A two-dimensional donor with Rashba coupling, in an in-plane Zeeman field

In effective atomic units, H = ½p² + 1.5(σ_xp_y − σ_yp_x) − σ_x − 1/r, with Pauli matrices σ. Enclose E, the lowest level with even parity under x → −x combined with σ_x, in the 2D continuum.

Bounds are rounded outwards (lower ones down, upper ones up). Gaps and percentages come from the printed numbers.

Without the attraction, H₀ has the lowest band ½p² − √((1.5p_y − 1)² + (1.5p_x)²). At its minimum the spin lies along the field, and the energy is E₀ = −1.5²/2 − 1 = −2.125. Below, a label (m, spin) stands for its normalized projection on the mirror sector, so that m = 0 with ↑ has the spinor (|↑⟩ + |↓⟩)/√2.

Absorbing the coupling into a matrix gauge field costs at most (2.25 + 2.25)/2, so the diamagnetic inequality gives E ≥ −2 − 2.25 − 1 = −5.25. Giving 0.285p² to the attraction puts its lowest level in this sector, n = 1/2, at −2/0.57. Then the band of H₀ − 0.285p² starts at −1.5²/0.86 − 1 = −311/86. Together, E ≥ −7.126. From above, the trial function e^(−λr) with n, m, spin = 1/2, 0, ↑ has ⟨H⟩ = 0.5λ² − 2λ − 1, and λ = 2 gives E ≤ −3.

To prove E ≥ ε, show that H − ε has no negative eigenvalue. For a share t of the kinetic energy, write H − ε = [t(p² + λ²)/2 − 1/r] + W. The bracket is diagonal in the Sturmians, which are Coulomb functions with the common exponent λ and ⟨1/r⟩ = 1. Its entries are tλn − 1, with n = radial nodes + |m| + ½, so only the first few are negative. If W ≥ 0, then W ≥ WP(PWP)⁻¹PW for any projector P (Aronszajn), and with P on a few Sturmians that leaves a finite matrix. For one function φ, with w = ⟨s, Wφ⟩ on each Sturmian s, the determinant changes sign, so that one negative eigenvalue is lifted, if ⟨φ, Wφ⟩ + Σw²/(tλn − 1) < 0. Sturmians left out of a table have w = 0.

Take t = 0.46, λ = 3 and ε = −5.16. Then the band of H₀ − 0.23p² starts at −1.5²/1.08 − 1 = −37/12. That is at least ε + tλ²/2 = −3.09, so W ≥ 0. For the single Sturmian φ with n, m, spin = 1/2, 0, ↑,
  Wφ = [0.81/r + 0.66 + 1.5(σ_xp_y − σ_yp_x) − σ_x]φ.
The table has each operator's element between s and φ at λ = 1. By scaling, w is their sum with the weights 0.66/3 = 0.22, 1.5 and −1/3 ≈ −0.33333, plus 0.81 for s = φ.
s (n, m, spin) | overlap | σ_xp_y − σ_yp_x | σ_x | w | tλn − 1 | w²/(tλn − 1)
1/2, 0, ↑ | 1/2 | 0 | 1/2 | 0.7533 | −0.31 | −1.831
3/2, 0, ↑ | −1/2 | 0 | −1/2 | 0.05667 | 1.07 | 0.0030
3/2, 1, ↓ | 0 | √2/2 | 0 | 1.061 | 1.07 | 1.052
The last column and ⟨φ, Wφ⟩ = 0.7533 add up to −0.023 < 0. That lifts the bracket's only negative entry, so E ≥ −5.16.

A mixture φ = Σ c·s does better, at t = 0.39, λ = 3 and ε = −4.7. Then the band of H₀ − 0.195p² starts at −1.5²/1.22 − 1 = −347/122. That covers ε + tλ²/2 = −2.945. With ⟨X⟩ for ⟨s, Xφ⟩ at λ = 3,
  w = ⟨s, Wφ⟩ = 1.83·n·c + 0.2⟨1⟩ + 1.5⟨σ_xp_y − σ_yp_x⟩ − ⟨σ_x⟩.
s (n, m, spin) | c | ⟨1⟩ | ⟨σ_xp_y − σ_yp_x⟩ | ⟨σ_x⟩ | w | tλn − 1 | w²/(tλn − 1)
1/2, 0, ↑ | 20 | 3.5000 | −4.2426 | 3.5000 | 9.1361 | −0.415 | −201.13
3/2, 0, ↑ | −1 | −3.5000 | 0 | −3.5000 | 0.055000 | 0.755 | 0.00401
3/2, 1, ↑ | −1 | −0.50000 | 0 | −3.0000 | 0.15500 | 0.755 | 0.0318
3/2, 1, ↓ | −6 | −3.00000 | 14.8492 | −0.500000 | 5.7038 | 0.755 | 43.091
5/2, 0, ↑ | −1 | −0.50000 | 4.2426 | −0.50000 | 2.1889 | 1.925 | 2.4890
5/2, 1, ↑ | 0 | 0.28868 | 0 | 1.7321 | −1.6744 | 1.925 | 1.46
5/2, 1, ↓ | 0 | 1.7321 | −1.2247 | 0.28868 | −1.7793 | 1.925 | 1.6446
5/2, 2, ↓ | 0 | 0 | −1.73205 | 0 | −2.5981 | 1.925 | 3.5066
7/2, 0, ↑ | 0 | 0.50000 | 0 | 0.50000 | −0.40000 | 3.095 | 0.0517
7/2, 1, ↓ | 0 | 0 | −1.73205 | 0 | −2.5981 | 3.095 | 2.1810
Here Σ cw = 146.1 and the last column sums to −146.7. Their total is negative, so E ≥ −4.7.

Now P takes all Sturmians with n ≤ N. The upper bound is Rayleigh–Ritz's in the same shells, with its own λ, and both are checked in interval arithmetic.
N | functions | λ | t | lower | upper | gap/binding | seconds, given λ
1/2 | 1 | 2.9 | 0.47 | −5.20 | −3.0 | 0.88 | 0.009
3/2 | 4 | 2.9 | 0.418 | −4.699 | −4.52 | 0.071 | 0.01
5/2 | 9 | 2.5 | 0.47 | −4.6426 | −4.619 | 0.0094 | 0.009
9/2 | 25 | 3 | 0.39 | −4.634049 | −4.63378 | 1.1e-4 | 0.01
13/2 | 49 | 3 | 0.39 | −4.63395225 | −4.6339495 | 1.1e-6 | 0.01
19/2 | 100 | 3 | 0.39 | −4.6339512915 | −4.6339512888 | 1.1e-9 | 0.02
λ and t are only roughly tuned in each row, so a row can do worse than an earlier bound. The binding energy obeys 2.5089512888 ≤ E₀ − E ≤ 2.5089512915, and relative gaps use its lower end. The earlier lower bounds fall short of the best upper one by 25% (diamagnetic inequality), 99.3% (shared kinetic energy), 21% (one-function projection) and 2.6% (mixture).

Perturbation theory from −2 adds −1 at first order, and −2.25 (|m| = 1) at second order. Its total, −5.250, is below the best lower bound by 25% of the binding energy.

Keeping only the lowest angular momenta, at N = 9/2 and the same λ, with t searched afresh:
max abs(m) | its weight in ψ at N = 19/2 (uncertified) | lower | upper
0 | 0.75038 | −5.10 | −2.9
1 | 0.24585 | −4.6421 | −4.617
2 | 0.00372 | −4.63411 | −4.63359
3 | 4.3e-5 | −4.634049 | −4.63378

The best Ritz function's moments (uncertified), with the first trial's in brackets, are ⟨1/r⟩ ≈ 4.48 (4.00), ⟨r⟩ ≈ 0.428 (0.500), ⟨σ_xp_y − σ_yp_x⟩ ≈ −2.04 (0) and ⟨σ_x⟩ ≈ 0.861 (1.00).

Other levels, bounded the same way:
sector | level | lower | upper | level − E ≥ | ≤
odd mirror parity | 1 | −3.3036 | −3.3035 | 1.3303 | 1.3305

Varying the Zeeman field:
Zeeman field | E₀ | binding at least | at most
0 | −1.125 | 2.7053 | 2.7056
0.5 | −1.625 | 2.5901 | 2.5904
1 | −2.125 | 2.5089 | 2.5090
2 | −3.125 | 2.4011 | 2.4012
4 | −5.125 | 2.2845 | 2.2846